The hyperfine ground state of a copper complex with 19 nuclei

A spin 1/2, S₁, has H = Σ A S₁·I (model values, MHz) with 1 × ⁶³Cu (I = 3/2, A = 24), 1 × ¹H (I = 1/2, A = 12), 1 × ³⁵Cl (I = 3/2, A = 6), 8 × ¹⁴N (I = 1, A = 5) and 8 × ¹H (I = 1/2, A = −10). Bound the lowest energy E₀.

Bounds are rounded outwards (lower ones down, upper ones up), term by term in the sums for δ. Errors come from the printed bounds.

E₀ is at least the sum of the minima of H's parts, and for spins a ≤ b a dot product lies between −a(b+1) and ab. Nucleus by nucleus, E₀ ≥ −24×(1/2)×(3/2 + 1) − 12×(1/2)×(1/2 + 1) − 6×(1/2)×(3/2 + 1) − 8×5×(1/2)×(1 + 1) − 8×10×(1/2)×(1/2) = −106.5.

Call the groups' total spins S₂ to S₆. A star of bonds has no sign problem, so by Perron–Frobenius the ground state has each at its largest size, K = 3/2 for S₂, 1/2 for S₃, 3/2 for S₄, 8×1 = 8 for S₅ and 8×1/2 = 4 for S₆. Lieb–Mattis gives its total spin, S = |3/2 + 1/2 + 3/2 + 8 − 4 − 1/2| = 7. The collinear state gives E₀ ≤ −(1/2)×(24×3/2 + 12×1/2 + 6×3/2 + 5×8 + 10×4) = −65.5, and group by group E₀ ≥ −24×(1/2)×(3/2 + 1) − 12×(1/2)×(1/2 + 1) − 6×(1/2)×(3/2 + 1) − 5×(1/2)×(8 + 1) − 10×(1/2)×4 = −89.

Slice the couplings into nested layers, each with one coupling to a sum of spins S(…):
  12 S₁·S₂ ≥ −12×(1/2)×(3/2 + 1) = −15
  6 S₁·S(2,3) ≥ −6×(1/2)×(2 + 1) = −9
  S₁·S(2,3,4) ≥ −1×(1/2)×(7/2 + 1) = −2.25
  5 S₁·S(2,3,4,5) ≥ −5×(1/2)×(23/2 + 1) = −31.25
  −10 S₁·S₆ ≥ −10×(1/2)×4 = −20
So E₀ ≥ −77.5.

The negative couplings give at least −20, and the positive ones can be treated better. For spin 1/2 and A > 0 the ground state has every group up and the central spin down, mixed with single flip-flops. Its energy is −ΣAK/2 − δ, where the secular equation reads δ = Σ A²K/(2ΣAK + 2δ − A). Here 2ΣAK = 182 and A²K = 24²×3/2 = 864, 12²×1/2 = 72, 6²×3/2 = 54, 5²×8 = 200. The right side falls with δ, so upper and lower bounds alternate, starting from half the largest A:
  δ ≤ 12 gives δ ≥ 864/182 + 72/194 + 54/200 + 200/201 ≥ 4.747 + 0.371 + 0.27 + 0.995 = 6.383
  δ ≥ 6.383 gives δ ≤ 864/170.766 + 72/182.766 + 54/188.766 + 200/189.766 ≤ 5.06 + 0.394 + 0.287 + 1.054 = 6.795
  δ ≤ 6.795 gives δ ≥ 864/171.59 + 72/183.59 + 54/189.59 + 200/190.59 ≥ 5.0352 + 0.3921 + 0.2848 + 1.0493 = 6.7614
  δ ≥ 6.7614 gives δ ≤ 864/171.5228 + 72/183.5228 + 54/189.5228 + 200/190.5228 ≤ 5.0373 + 0.3924 + 0.285 + 1.0498 = 6.7645
So E₀ ≥ −20 − (182/4 + 6.7645) = −72.2645.

From above, couple spins of sizes a and b to c (a ⊗ b → c), step by step. In a coupled state Sᵢ acts as gᵢS(X) (projection theorem), with g = 1 at first. Joining X to Y adds the energy G times the product S(X)·S(Y), where G = Σ A gᵢgⱼ over the bonds between them:
  Align S(1,6) to 9/2: g = 1/9 for spin 1/2 and 8/9 for spin 4, inner bonds −10×2 = −20.
  Align S(3,4,5) to 10: g = 1/20 for spin 1/2, 3/20 for spin 3/2 and 4/5 for spin 8.
  S(1,6) with S₂, 9/2 ⊗ 3/2 → 3: product (12 − 24.75 − 3.75)/2 = −8.25, G = 24×(1/9) = 8/3, energy −22; g scales by (24.75 − 8.25)/12 = 11/8 and −3/8.
  S(1,2,6) with S(3,4,5), 3 ⊗ 10 → 7: product (56 − 12 − 110)/2 = −33, G = 12×(1/20)×(11/72) + 6×(3/20)×(11/72) + 5×(11/72)×(4/5) = 121/144, energy −1331/48.
So E₀ ≤ −20 − 22 − 1331/48 = −3347/48, with S = 7.

Diagonalizing 383 states certifies −71.539 ≤ E₀ ≤ −71.538 MHz. Measured from the upper end, and relative to the 6.038 that it gains below the collinear state, the errors are 579% for nuclei, 289% for groups, 98.7% for layers, 12% for δ and 30% for the coupled state. At total Sᶻ = 7, ⟨Sᶻ⟩ ≈ −0.416 for S₁, 1.328 for S₂, 0.460 for S₃, 1.428 for S₄, 7.677 for S₅ and −3.478 for S₆, which add up to it apart from rounding.